Sharing the field among bonds: the XYZ model in a field on an open ladder of three rungs

Each site has a spin ½ with Pauli matrices X, Y, Z, and a string is a product of these. Enclose the lowest eigenvalue E₀ of
  (a) H = 3X₁X₂ − 2Y₁Y₂ − Z₁Z₂ + 3X₁X₃ − Y₁Y₃ + Z₁Z₃ + 3X₂X₄ − Y₂Y₄ + Z₂Z₄ − 2X₃X₄ − Y₃Y₄ + 2Z₃Z₄ + 3X₃X₅ − Y₃Y₅ + Z₃Z₅ + 3X₄X₆ − Y₄Y₆ + Z₄Z₆ + 3X₅X₆ − 2Y₅Y₆ − Z₅Z₆ − 8Z₁ − 8Z₂ − 8Z₃ − 8Z₄ − 8Z₅ − 8Z₆
  (b) H = −16X₁X₂ + 2Z₁Z₂ − 9X₁X₃ − Y₁Y₃ − 9X₂X₄ − Y₂Y₄ − 9X₃X₄ − Y₃Y₄ − 7X₃X₅ + Y₃Y₅ + 2Z₃Z₅ − 7X₄X₆ + Y₄Y₆ + 2Z₄Z₆ − 7X₅X₆ + Y₅Y₆ + 2Z₅Z₆ − 9Z₁ − 9Z₂ − 9Z₃ − 9Z₄ − 6Z₅ − 6Z₆
  (c) H = −18X₁X₂ − 8Y₁Y₂ − 19X₁X₃ − 9Y₁Y₃ − Z₁Z₃ − 10X₂X₄ − 5Y₂Y₄ − Z₂Z₄ − 18X₃X₄ − 8Y₃Y₄ − 10X₃X₅ − 5Y₃Y₅ − Z₃Z₅ − 19X₄X₆ − 9Y₄Y₆ − Z₄Z₆ − 18X₅X₆ − 8Y₅Y₆ − 24Z₁ − 18Z₂ − 30Z₃ − 30Z₄ − 18Z₅ − 24Z₆
  (d) H = −2X₁X₂ + Y₁Y₂ + 2Z₁Z₂ − 9X₁X₃ − 3Y₁Y₃ − Z₁Z₃ − 2X₂X₄ + Y₂Y₄ + 2Z₂Z₄ − 5X₃X₄ − 2Y₃Y₄ − Z₃Z₄ − 2X₃X₅ + Y₃Y₅ + 2Z₃Z₅ − 9X₄X₆ − 3Y₄Y₆ − Z₄Z₆ − 2X₅X₆ + Y₅Y₆ + 2Z₅Z₆ − 6Z₁ − 4Z₂ − 8Z₃ − 8Z₄ − 4Z₅ − 6Z₆

Bounds are rounded outwards (lower ones down, upper ones up). Percentages come from the rounded numbers as printed.

(a) Giving each term its own lowest eigenvalue, E₀ ≥ −85. On one bond, ZZ = q = ±1 is conserved, so YY = −qXX and the second Z is q times the first. That leaves two anticommuting strings, so xXX + yYY + zZZ with fields −b and −b′ has the lowest level qz − √((x − qy)² + (b + qb′)²), listed below for q = 1 and then −1. Each site's field may be divided among its bonds so as to raise the total. Split H into the left sides of
  3X₁X₂ − 2Y₁Y₂ − Z₁Z₂ − 4Z₁ − 4Z₂ ≥ min(−1 − √(5² + 8²), 1 − √(1² + 0²)) = −1 − √89
  3X₁X₃ − Y₁Y₃ + Z₁Z₃ − 4Z₁ − (5/2)Z₃ ≥ min(1 − √(4² + (13/2)²), −1 − √(2² + (3/2)²)) = 1 − √233/2
  3X₂X₄ − Y₂Y₄ + Z₂Z₄ − 4Z₂ − 2Z₄ ≥ min(1 − √(4² + 6²), −1 − √(2² + 2²)) = 1 − 2√13
  −2X₃X₄ − Y₃Y₄ + 2Z₃Z₄ − (7/2)Z₃ − (7/2)Z₄ ≥ min(2 − √(1² + 7²), −2 − √(3² + 0²)) = 2 − 5√2
  3X₃X₅ − Y₃Y₅ + Z₃Z₅ − 2Z₃ − 4Z₅ ≥ 1 − 2√13
  3X₄X₆ − Y₄Y₆ + Z₄Z₆ − (5/2)Z₄ − 4Z₆ ≥ 1 − √233/2
  3X₅X₆ − 2Y₅Y₆ − Z₅Z₆ − 4Z₅ − 4Z₆ ≥ −1 − √89
So E₀ ≥ 4 − 5√2 − 4√13 − 2√89 − √233 ≥ −51.6256.

For an upper bound, take these blocks side by side (unnormalized, with Z = 1 on ↑):
  6|↑↑↑⟩ − |↓↑↓⟩ − |↓↓↑⟩ on sites 1, 2 and 3, with ⟨Z₁⟩ = 17/19, ⟨X₂⟩ = ⟨Y₂⟩ = ⟨X₃⟩ = ⟨Y₃⟩ = 0, ⟨Z₂⟩ = ⟨Z₃⟩ = ⟨Z₁Z₂⟩ = ⟨Z₁Z₃⟩ = 18/19, ⟨X₁X₂⟩ = ⟨X₁X₃⟩ = −6/19, ⟨Y₁Y₂⟩ = ⟨Y₁Y₃⟩ = 6/19
  6|↑↑↑⟩ − |↑↓↓⟩ − |↓↑↓⟩ on sites 4, 5 and 6, with ⟨X₄⟩ = ⟨Y₄⟩ = ⟨X₅⟩ = ⟨Y₅⟩ = 0, ⟨Z₄⟩ = ⟨Z₅⟩ = ⟨Z₄Z₆⟩ = ⟨Z₅Z₆⟩ = 18/19, ⟨Z₆⟩ = 17/19, ⟨X₄X₆⟩ = ⟨X₅X₆⟩ = −6/19, ⟨Y₄Y₆⟩ = ⟨Y₅Y₆⟩ = 6/19
A term's mean is the product of its parts' means in the blocks. This gives ⟨H⟩ = 3·(−6/19) − 2·(6/19) − 18/19 + 3·(−6/19) − 6/19 + 18/19 + (18/19)·(18/19) + 2·(18/19)·(18/19) + (18/19)·(18/19) + 3·(−6/19) − 6/19 + 18/19 + 3·(−6/19) − 2·(6/19) − 18/19 − 8·(17/19) − 8·(18/19) − 8·(18/19) − 8·(18/19) − 8·(18/19) − 8·(17/19) ≤ −46.7257.

Hence −51.6256 ≤ E₀ ≤ −46.7257, a gap of 10% of the trial energy's depth below the spectrum's mean (at 0). Numerically (uncertified) E₀ ≈ −47.8330, so the lower bound has 77% of the slack.

(b) Term by term, E₀ ≥ −126. Split H into the left sides of
  −16X₁X₂ + 2Z₁Z₂ − 6Z₁ − 6Z₂ ≥ min(2 − √(16² + 12²), −2 − √(16² + 0²)) = −18
  −9X₁X₃ − Y₁Y₃ − 3Z₁ − 3Z₃ ≥ min(−√(8² + 6²), −√(10² + 0²)) = −10
  −9X₂X₄ − Y₂Y₄ − 3Z₂ − 3Z₄ ≥ −10
  −9X₃X₄ − Y₃Y₄ − 3Z₃ − 3Z₄ ≥ −10
  −7X₃X₅ + Y₃Y₅ + 2Z₃Z₅ − 3Z₃ − 3Z₅ ≥ min(2 − √(8² + 6²), −2 − √(6² + 0²)) = −8
  −7X₄X₆ + Y₄Y₆ + 2Z₄Z₆ − 3Z₄ − 3Z₆ ≥ −8
  −7X₅X₆ + Y₅Y₆ + 2Z₅Z₆ − 3Z₅ − 3Z₆ ≥ −8
So E₀ ≥ −72.

Both values of q tie on every bond, as these fields are tuned to make a product state exact. With ⟨Z⟩ = 1/3 and ⟨X⟩ = 2√2/3 on every site, ⟨H⟩ = −64·(8/9) + 8·(1/9) − 48·(1/3) = −72. The bounds meet, so E₀ = −72.

(c) Term by term, E₀ ≥ −312. Split H into the left sides of
  −18X₁X₂ − 8Y₁Y₂ − 12Z₁ − 12Z₂ ≥ min(−√(10² + 24²), −√(26² + 0²)) = −26
  −19X₁X₃ − 9Y₁Y₃ − Z₁Z₃ − 12Z₁ − 12Z₃ ≥ min(−1 − √(10² + 24²), 1 − √(28² + 0²)) = −27
  −10X₂X₄ − 5Y₂Y₄ − Z₂Z₄ − 6Z₂ − 6Z₄ ≥ min(−1 − √(5² + 12²), 1 − √(15² + 0²)) = −14
  −18X₃X₄ − 8Y₃Y₄ − 12Z₃ − 12Z₄ ≥ −26
  −10X₃X₅ − 5Y₃Y₅ − Z₃Z₅ − 6Z₃ − 6Z₅ ≥ −14
  −19X₄X₆ − 9Y₄Y₆ − Z₄Z₆ − 12Z₄ − 12Z₆ ≥ −27
  −18X₅X₆ − 8Y₅Y₆ − 12Z₅ − 12Z₆ ≥ −26
So E₀ ≥ −160.

With ⟨Z⟩ = 2/3 and ⟨X⟩ = √5/3 on every site, ⟨H⟩ = −112·(5/9) − 4·(4/9) − 144·(2/3) = −160. The bounds meet, so E₀ = −160.

(d) Term by term, E₀ ≥ −90. Split H into the left sides of
  −2X₁X₂ + Y₁Y₂ + 2Z₁Z₂ − 2Z₁ − 2Z₂ ≥ min(2 − √(3² + 4²), −2 − √(1² + 0²)) = −3
  −9X₁X₃ − 3Y₁Y₃ − Z₁Z₃ − 4Z₁ − 4Z₃ ≥ min(−1 − √(6² + 8²), 1 − √(12² + 0²)) = −11
  −2X₂X₄ + Y₂Y₄ + 2Z₂Z₄ − 2Z₂ − 2Z₄ ≥ −3
  −5X₃X₄ − 2Y₃Y₄ − Z₃Z₄ − 2Z₃ − 2Z₄ ≥ min(−1 − √(3² + 4²), 1 − √(7² + 0²)) = −6
  −2X₃X₅ + Y₃Y₅ + 2Z₃Z₅ − 2Z₃ − 2Z₅ ≥ −3
  −9X₄X₆ − 3Y₄Y₆ − Z₄Z₆ − 4Z₄ − 4Z₆ ≥ −11
  −2X₅X₆ + Y₅Y₆ + 2Z₅Z₆ − 2Z₅ − 2Z₆ ≥ −3
So E₀ ≥ −40.

With ⟨Z⟩ = 1/2 and ⟨X⟩ = √3/2 on every site, ⟨H⟩ = −31·(3/4) + 5·(1/4) − 36·(1/2) = −40. The bounds meet, so E₀ = −40.